The ground-state spin of Cr₁₂ as a 12-site fragment of the triangular lattice

All 12 sites are Cr³⁺ (s = 3/2). H = Σ J Sᵢ·Sⱼ over 19 bonds (model values, cm⁻¹):
J = 20 on the path 6–7–…–12, 1–2, 1–4, 1–5, 2–5, 3–4, 3–6, 3–7, 4–5, 4–7, 6–8, 7–9, 9–11, 10–12
Without diagonalizing, which total spin from 0 to 18 has the least energy E(S)? M is the total Sᶻ.

Bounds are rounded outwards (lower ones down, upper ones up). Differences and the percentage come from the printed bounds.

Lieb–Mattis fails on the loop 1–2–5–1, with its 3 antiferromagnetic bonds. A best collinear state turns 2, 4, 6, 9, 12 down and frustrates 1–5, 3–7, 7–8, 10–11, for an energy −855 + 2×180 = −495 and |M| = 3. A matrix-product state certifies E(2) ≤ −638.92. Any sector with a lower bound above that is out.

Split H − 70M into solvable pieces, whose minima add up to a lower bound. S(A) sums the spins on the sites A, and a ⊗ b → c gives the sizes of two spins and of their sum. M′ is a piece's own M:
  12 S₁·S₂ − 24M′ is least at 3/2 ⊗ 3/2 → 1: 12×(−2.75) − 24×1 = −57; likewise S₂·S₅, S₁₀·S₁₂ and S₁₁·S₁₂
  4 S₃·S₄ − 8M′ is least at 3/2 ⊗ 3/2 → 1: 4×(−2.75) − 8×1 = −19; likewise S₈·S₉
  7.5 S₃·S₆ − 15M′ is least at 3/2 ⊗ 3/2 → 1: 7.5×(−2.75) − 15×1 = −35.625; likewise S₆·S₈
  4.5 S₆·S(3,8) − 12M′ is least at 3/2 ⊗ 3 → 5/2: 4.5×(−3.5) − 12×(5/2) = −45.75
  4 S₇·S(4,6,9) is least at 3/2 ⊗ 9/2 → 3: 4×(−8.25) = −33
  2 S(1,2,5)² − 10M′ is least at spin 3/2: 2×3.75 − 10×(3/2) = −7.5; likewise S(10,11,12)²
  8 S(1,4,5)² − 24M′ is least at spin 1/2: 8×0.75 − 24×(1/2) = −6; likewise S(9,10,11)²
  7 S(3,4,7)² − 21M′ is least at spin 1/2: 7×0.75 − 21×(1/2) = −5.25; likewise S(7,8,9)²
  3 S(3,6,7)² − 9M′ is least at spin 1/2: 3×0.75 − 9×(1/2) = −2.25; likewise S(6,7,8)²
  4 S(1,5)·S(2,4) − 12M′ is least at 3 ⊗ 3 → 2: 4×(−9) − 12×2 = −60; likewise S(9,12)·S(10,11)
  2 S(3,7)·S(4,6) − 5M′ is least at 3 ⊗ 3 → 2: 2×(−9) − 5×2 = −28; likewise S(6,9)·S(7,8)
Bonds in several pieces get their full J: 12 + 2×4 = 20 on 1–2; 16 + 4 = 20 on 1–4, 1–5; 14 + 4 + 2 = 20 on 3–4, 4–7; 7.5 + 6 + 4.5 + 2 = 20 on 3–6; 14 + 6 = 20 on 3–7; 2×6 + 4 + 2×2 = 20 on 6–7 (and bonds equivalent by symmetry). The pieces' fields total 2×24 + 12 + 10 = 70 on 1, 2, 5, 10, 11, 12; 21 + 15 + 12 + 9 + 8 + 5 = 70 on 3, 8; 24 + 21 + 12 + 8 + 5 = 70 on 4, 9; 2×15 + 12 + 2×9 + 2×5 = 70 on 6; 2×21 + 2×9 + 2×5 = 70 on 7. Subtract the squares' s(s+1) terms, 450. The sum is −4×57 − 2×19 − 2×35.625 − 45.75 − 33 − 2×7.5 − 2×6 − 2×5.25 − 2×2.25 − 2×60 − 2×28 − 450 = −1084, so at M = S, E(S) ≥ −1084 + 70S. That reaches −638.92 at S ≈ 6.36, and excludes S ≥ 7.

A moment bound minimizes ⟨H⟩ requiring only ⟨O†O⟩ ≥ 0 for spin polynomials O of a given degree (at degree 3, scalars and vectors on connected sites), and that S² acts as S(S+1) in the moments used. Optimality adds two facts about a sector's lowest state: ⟨[H, Sᵢ·Sⱼ×Sₖ]⟩ = 0, and ⟨[O, [H, O]]⟩ ≥ 0 for O = Σ c Sᵢ·Sⱼ. Certified bounds on E(S) (costs are for S = 2), with a dash where one wasn't run:
S | multiplets | degree 1 (26 moments, <0.1 s) ≥ | degree 2 (654, 0.4 s) ≥ | + optimality (654, 0.9 s) ≥ | + degree 3 (2067, 5 s) ≥ | trial ≤
0 | 52,844 | −802.84 | −643.06 | −641.29 | −636.34 | −629.88
1 | 149,226 | −825.24 | −648.62 | −647.16 | −642.39 | −634.16
2 | 220,286 | −832.75 | −645.56 | −644.28 | −640.02 | −638.92
3 | 256,816 | −831.28 | −631.80 | −630.61 | −627.42 | −626.86
4 | 258,192 | −808.11 | −601.56 | – | – | –
5 | 231,308 | −772.66 | −561.46 | – | – | –
6 | 187,396 | −728.91 | −512.52 | – | – | –
The spins not listed are already excluded.

Degree 1 removes none; degree 2 removes S = 3 to 6; optimality removes none; degree 3 removes S = 0. E(2) is enclosed to 1.1 cm⁻¹ (0.17% of 638.92). The bounds don't decide between S = 1 and 2. The trial energy for S = 1 is 4.76 cm⁻¹ above that for 2, and E(1) is enclosed to 8.23. The collinear 3 is ruled out.

Uncertified mean ⟨Sᶻᵢ⟩ at M = S = 2 in the last relaxation (trial state in brackets): 0.93 (0.96) on {1,5,10,11}, −0.79 (−0.81) on {2,12}, 0.99 (0.97) on {3,8}, −0.87 (−0.88) on {4,9}, −0.93 (−0.93) on {6}, 0.54 (0.55) on {7}. Over all sites they add up to M, apart from rounding.